Completing the square for a Coulomb-plus-linear potential in three dimensions

(a) A particle in three dimensions has H = −∇² + V with V = r/4 − 1/r (ħ²/2m = 1). E₀ is its lowest energy with angular momentum ℓ = 1. Bound E₀ from below by factorizing H, and from above by a trial state.
(b) As in (a), with V = r/4 − 2/r.
(c) As in (a), with V = r/4 − 6/r.

Bounds are rounded outwards (lower ones down, upper ones up). Gaps, and the percentages by which bounds miss, come from the rounded numbers as printed.

(a) Writing ψ = rYf(r), with Y a spherical harmonic, makes f a radial function in 5 dimensions, with ∇²f = f″ + 4f′/r and weight r⁴.

For real W(r), integrating ‖f′ + Wf‖² by parts gives H = A†A + U, with A = d/dr + W and U = V + div W − W², where div W = W′ + 4W/r (it is enough to treat f that vanish near r = 0). As A†A ≥ 0, E₀ ≥ inf U, and a number lies under U if the difference can be written with no negative term.

With W = a, U = r/4 − a² + (4a − 1)/r, and inf U is largest near a = 0.725. For W = 2/3,
  div W = 8/(3r) and W² = 4/9
  U = r/4 − 4/9 + 5/(3r)
  r(U − 5/6) = r²/4 − 23r/18 + 5/3 = (1/4)(r − 23/9)² + 11/324 ≥ 0
so E₀ ≥ 5/6 > 0.8333.

Upper bound. The mean energy of any trial state is at least E₀. The state f = e^(−a²r²/2) has ⟨rⁿ⁺²⟩/⟨rⁿ⟩ = (n + 5)/(2a²) and ⟨r⟩ = 8/(3√π·a), and kinetic energy 5a²/2. So ⟨H⟩ = 5a²/2 + 2/(3√π·a) − 4a/(3√π), which has a minimum near a = 0.479, and a = 1/2 gives E₀ ≤ 5/8 + 4/(3√π) − 2/(3√π) = 5/8 + 2/(3√π) < 1.0012.

A more flexible state does better. Take f = (1 + 13r/4)φ with φ = e^(−13r/12), so that f′/φ = 13/6 − 169r/48. Averaging over the normalized φ², ⟨rⁿ⁺¹⟩/⟨rⁿ⟩ = 6(n + 5)/13, so ⟨1/r⟩ = 13/24, ⟨r⟩ = 30/13, ⟨r²⟩ = 1080/169 and ⟨r³⟩ = 45360/2197. Then
  norm = ⟨169r²/16 + 13r/2 + 1⟩ = 135/2 + 15 + 1 = 167/2
  kinetic = ⟨28561r²/2304 − 2197r/144 + 169/36⟩ = 2535/32 − 845/24 + 169/36 = 14027/288
  potential = ⟨169r³/64 + 13r²/8 − 165r/16 − 13/2 − 1/r⟩ = 2835/52 + 135/13 − 2475/104 − 13/2 − 13/24 = 2657/78
and E₀ ≤ (14027/288 + 2657/78)/(167/2) < 0.9913.

So 0.8333 ≤ E₀ ≤ 0.9913, a gap of 27% of the kinetic energy (0.578). Numerically (uncertified) E₀ ≈ 0.98711. On the same scale the lower bound misses it by 27%, and the upper bounds 1.0012 and 0.9913 by 2.4% and 0.72%. In the numerical state, ⟨A†A⟩ makes up 18% of E₀ − 5/6 and ⟨U − 5/6⟩ the other 82%.

(b) With W = a, U = r/4 − a² + (4a − 2)/r, and inf U is largest near a = 0.848. For W = 4/5,
  div W = 16/(5r) and W² = 16/25
  U = r/4 − 16/25 + 6/(5r)
  r(U − 124/275) = r²/4 − 12r/11 + 6/5 = (1/4)(r − 24/11)² + 6/605 ≥ 0
so E₀ ≥ 124/275 > 0.450.

Upper bound. Take f = φ = r^(2/3) e^(−7r/6), so that f′/φ = 2/(3r) − 7/6. Averaging over the normalized φ², ⟨rⁿ⁺¹⟩/⟨rⁿ⟩ = (3n + 19)/7, so ⟨1/r²⟩ = 49/208, ⟨1/r⟩ = 7/16 and ⟨r⟩ = 19/7. Then
  kinetic = ⟨49/36 − 14/(9r) + 4/(9r²)⟩ = 49/36 − 49/72 + 49/468 = 245/312
  potential = ⟨r/4 − 2/r⟩ = 19/28 − 7/8 = −11/56
and E₀ ≤ 245/312 − 11/56 = 643/1092 < 0.589.

So 0.450 ≤ E₀ ≤ 0.589, a gap of 18% of the kinetic energy (0.776). Numerically (uncertified) E₀ ≈ 0.5836. On the same scale the lower bound misses it by 17%, and the upper by 0.70%. In the numerical state, ⟨A†A⟩ makes up 15% of E₀ − 124/275 and ⟨U − 124/275⟩ the other 85%.

(c) With W = a, U = r/4 − a² + (4a − 6)/r, and inf U is largest near a = 1.60. For W = 8/5,
  div W = 32/(5r) and W² = 64/25
  U = r/4 − 64/25 + 2/(5r)
  r(U + 29/15) = r²/4 − 47r/75 + 2/5 = (1/4)(r − 94/75)² + 41/5625 ≥ 0
so E₀ ≥ −29/15 > −1.9334.

Upper bound. The state f = e^(−ar) has ⟨rⁿ⁺¹⟩/⟨rⁿ⟩ = (n + 5)/(2a), and kinetic energy a². So ⟨H⟩ = a² + 5/(8a) − 3a, which has a minimum near a = 1.62, and a = 8/5 gives E₀ ≤ 64/25 + 25/64 − 24/5 = −2959/1600 < −1.8493.

So −1.9334 ≤ E₀ ≤ −1.8493, a gap of 3.2% of the kinetic energy (2.62). Numerically (uncertified) E₀ ≈ −1.85237. On the same scale the lower bound misses it by 3.1%, and the upper by 0.12%. In the numerical state, ⟨A†A⟩ makes up 3% of E₀ + 29/15 and ⟨U + 29/15⟩ the other 97%.